A sum of squares for a Heisenberg magnet on a tree of seven sites

Site i has spin sᵢ and spin vector Sᵢ (ħ = 1). Enclose the lowest eigenvalue E₀ of
  (a) H = 5S₁·S₂ + 5S₂·S₃ + 5S₃·S₄ + 5S₃·S₅ + 5S₃·S₆ + S₆·S₇, with all spins 1/2
  (b) H = S₁·S₂ + S₂·S₃ + S₃·S₄ + S₃·S₅ + S₃·S₆ + S₆·S₇, with all spins 1/2

Bounds are rounded outwards (lower ones down, upper ones up). Percentages come from the rounded numbers as printed.

(a) The aim is to write the energy as a constant plus squares A†A, whose means cannot be negative. Write [i j] for 4Sᵢ·Sⱼ. For spins ½, [i j]² = 3 − 2[i j] and [i j][j k] + [j k][i j] = 2[i k]. H is unchanged by the site permutation (4 5). Average the ground state over the group that this generates, and write ≃ between operators that then have equal means. Let K = 4H ≃ 5[1 2] + 5[2 3] + 10[3 4] + 5[3 6] + [6 7], and take
  A₁ = 1 + 3[1 3] + 2[2 3]
    A₁² = 40 − 12[1 3] − 4[2 3] + 12[1 2]
  A₂ = 7 + 2[1 2] + [2 3]
    A₂² = 64 + 20[1 2] + 12[2 3] + 4[1 3]
  A₃ = 11 + [2 3] + 2[3 4] + 2[3 5] + 2[3 6]
    A₃² = 160 + 20[2 3] + 36[3 4] + 36[3 5] + 36[3 6] + 4[2 4] + 4[2 5] + 4[2 6] + 8[4 5] + 8[4 6] + 8[5 6] ≃ 160 + 20[2 3] + 72[3 4] + 36[3 6] + 8[2 4] + 4[2 6] + 8[4 5] + 16[4 6]
  A₄ = 5 − [2 6] − 3[4 6]
    A₄² = 55 − 12[2 6] − 48[4 6] + 6[2 4]
Let W = 5A₁² + 15A₂² + 10A₃² + A₄², and compare it with the energy term by term:
operator | coefficient in W | in 72K
[1 2] | 5·12 + 15·20 = 360 | 360
[2 3] | 5·(−4) + 15·12 + 10·20 = 360 | 360
[3 4] | 10·72 = 720 | 720
[3 6] | 10·36 = 360 | 360
[6 7] | 0 | 72
[1 3] | 5·(−12) + 15·4 = 0 | 0
[2 4] | 10·8 + 6 = 86 | 0
[2 6] | 10·4 − 12 = 28 | 0
[4 5] | 10·8 = 80 | 0
[4 6] | 10·16 − 48 = 112 | 0
1 | 5·40 + 15·64 + 10·160 + 55 = 2815 | 0
So 72K ≃ W − 2815 + 72[6 7] − 86[2 4] − 28[2 6] − 80[4 5] − 112[4 6]. As ⟨W⟩ ≥ 0 and each bracket is −3 or 1, 4E₀ ≥ (−2815 − 216 − 86 − 28 − 80 − 112)/72 = −3337/72 ≥ −46.3473.

For an upper bound, take 3a + 4b + 3c − 2d, where a = (1,2)(3,4)(6,7), b = (1,2)(3,5)(6,7), c = (1,2)(3,6)(4,7), d = (1,4)(2,3)(6,7) are products of singlets (↑↓ − ↓↑)/√2, with the free spin up. Between two of them, Sᵢ·Sⱼ is −3/4 or 3/4 times the overlap if their bonds link i to j in an odd or even number of steps, and otherwise 0. So
  ⟨a|H|a⟩ = (3/4)(−5 − 5 − 1) = −33/4
  ⟨a|b⟩ = 1/2, ⟨a|H|b⟩ = (3/8)(−5 − 5 − 5 − 1) = −6
  ⟨a|c⟩ = 1/2, ⟨a|H|c⟩ = (3/8)(−5 − 5 − 5 − 1) = −6
  ⟨a|d⟩ = −1/2, ⟨a|H|d⟩ = (−3/8)(−5 − 5 − 5 − 1) = 6
  ⟨b|H|b⟩ = (3/4)(−5 − 5 − 1) = −33/4
  ⟨b|c⟩ = 1/4, ⟨b|H|c⟩ = (3/16)(−5 − 5 − 5 − 5 − 1) = −63/16
  ⟨b|d⟩ = −1/4, ⟨b|H|d⟩ = (−3/16)(−5 − 5 − 5 − 5 − 1) = 63/16
  ⟨c|H|c⟩ = (3/4)(−5 − 5) = −15/2
  ⟨c|d⟩ = −1/4, ⟨c|H|d⟩ = (−3/16)(−5 − 5 − 5 − 5 − 1) = 63/16
  ⟨d|H|d⟩ = (3/4)(−5 − 1) = −9/2
and ⟨H⟩ = [9·(−33/4) + 24·(−6) + 18·(−6) − 12·6 + 16·(−33/4) + 24·(−63/16) − 16·(63/16) + 9·(−15/2) − 12·(63/16) + 4·(−9/2)]/[9 + 24·(1/2) + 18·(1/2) − 12·(−1/2) + 16 + 24·(1/4) − 16·(−1/4) + 9 − 12·(−1/4) + 4] = −547/52 ≤ −10.5192.

Hence −11.5869 ≤ E₀ ≤ −10.5192, a gap of 10% of the trial energy's depth below the spectrum's mean (at 0). Numerically (uncertified) E₀ ≈ −10.9659, so the lower bound has 58% of the slack.

(b) H is unchanged by the site permutations (4 5) and (1 7)(2 6). Average the ground state over the group that these generate, and write ≃ between operators that then have equal means. Let K = 4H ≃ 2[1 2] + 2[2 3] + 2[3 4], and take
  A₁ = [1 6] + [2 6]
    A₁² = 6 − 2[1 6] + 2[1 2] − 2[2 6]
  A₂ = 5 − 2[3 7] + [6 7]
    A₂² = 40 − 28[3 7] + 8[6 7] − 4[3 6] ≃ 40 − 28[1 3] + 8[1 2] − 4[2 3]
  A₃ = 11 + [3 6] − [4 6] + 4[6 7]
    A₃² = 175 + 20[3 6] − 24[4 6] + 56[6 7] − 2[3 4] + 8[3 7] − 8[4 7] ≃ 175 + 20[2 3] − 24[2 4] + 56[1 2] − 2[3 4] + 8[1 3] − 8[1 4]
  A₄ = 11 + [2 3] + 2[3 4] + 2[3 5] + 2[3 6] + [3 7]
    A₄² = 163 + 20[2 3] + 36[3 4] + 36[3 5] + 36[3 6] + 20[3 7] + 4[2 4] + 4[2 5] + 4[2 6] + 2[2 7] + 8[4 5] + 8[4 6] + 4[4 7] + 8[5 6] + 4[5 7] + 4[6 7] ≃ 163 + 56[2 3] + 72[3 4] + 20[1 3] + 24[2 4] + 4[2 6] + 2[1 6] + 8[4 5] + 8[1 4] + 4[1 2]
Let W = A₁² + A₂² + A₃² + A₄²:
operator | in W | in 36K
[1 2] | 2 + 8 + 56 + 4 = 70 | 72
[2 3] | −4 + 20 + 56 = 72 | 72
[3 4] | −2 + 72 = 70 | 72
[1 6] | −2 + 2 = 0 | 0
[2 6] | −2 + 4 = 2 | 0
[1 3] | −28 + 8 + 20 = 0 | 0
[2 4] | −24 + 24 = 0 | 0
[1 4] | −8 + 8 = 0 | 0
[4 5] | 8 | 0
1 | 6 + 40 + 175 + 163 = 384 | 0
So 36K ≃ W − 384 + 2[1 2] + 2[3 4] − 2[2 6] − 8[4 5]. Thus 4E₀ ≥ (−384 − 6 − 6 − 2 − 8)/36 = −203/18 ≥ −11.2778.

For an upper bound, take 2a + 2b + c − d, where a = (1,2)(3,4)(6,7), b = (1,2)(3,5)(6,7), c = (1,2)(3,6)(4,7), d = (1,4)(2,3)(6,7). So
  ⟨a|H|a⟩ = (3/4)(−1 − 1 − 1) = −9/4
  ⟨a|b⟩ = 1/2, ⟨a|H|b⟩ = (3/8)(−1 − 1 − 1 − 1) = −3/2
  ⟨a|c⟩ = 1/2, ⟨a|H|c⟩ = (3/8)(−1 − 1 − 1 − 1) = −3/2
  ⟨a|d⟩ = −1/2, ⟨a|H|d⟩ = (−3/8)(−1 − 1 − 1 − 1) = 3/2
  ⟨b|H|b⟩ = (3/4)(−1 − 1 − 1) = −9/4
  ⟨b|c⟩ = 1/4, ⟨b|H|c⟩ = (3/16)(−1 − 1 − 1 − 1 − 1) = −15/16
  ⟨b|d⟩ = −1/4, ⟨b|H|d⟩ = (−3/16)(−1 − 1 − 1 − 1 − 1) = 15/16
  ⟨c|H|c⟩ = (3/4)(−1 − 1) = −3/2
  ⟨c|d⟩ = −1/4, ⟨c|H|d⟩ = (−3/16)(−1 − 1 − 1 − 1 − 1) = 15/16
  ⟨d|H|d⟩ = (3/4)(−1 − 1) = −3/2
and ⟨H⟩ = [4·(−9/4) + 8·(−3/2) + 4·(−3/2) − 4·(3/2) + 4·(−9/4) + 4·(−15/16) − 4·(15/16) − 3/2 − 2·(15/16) − 3/2]/[4 + 8·(1/2) + 4·(1/2) − 4·(−1/2) + 4 + 4·(1/4) − 4·(−1/4) + 1 − 2·(−1/4) + 1] = −435/164 ≤ −2.6524.

Hence −2.8195 ≤ E₀ ≤ −2.6524, a gap of 6.3% of the trial energy's depth below the spectrum's mean (at 0). Numerically E₀ ≈ −2.7044, so the lower bound has 69% of the slack.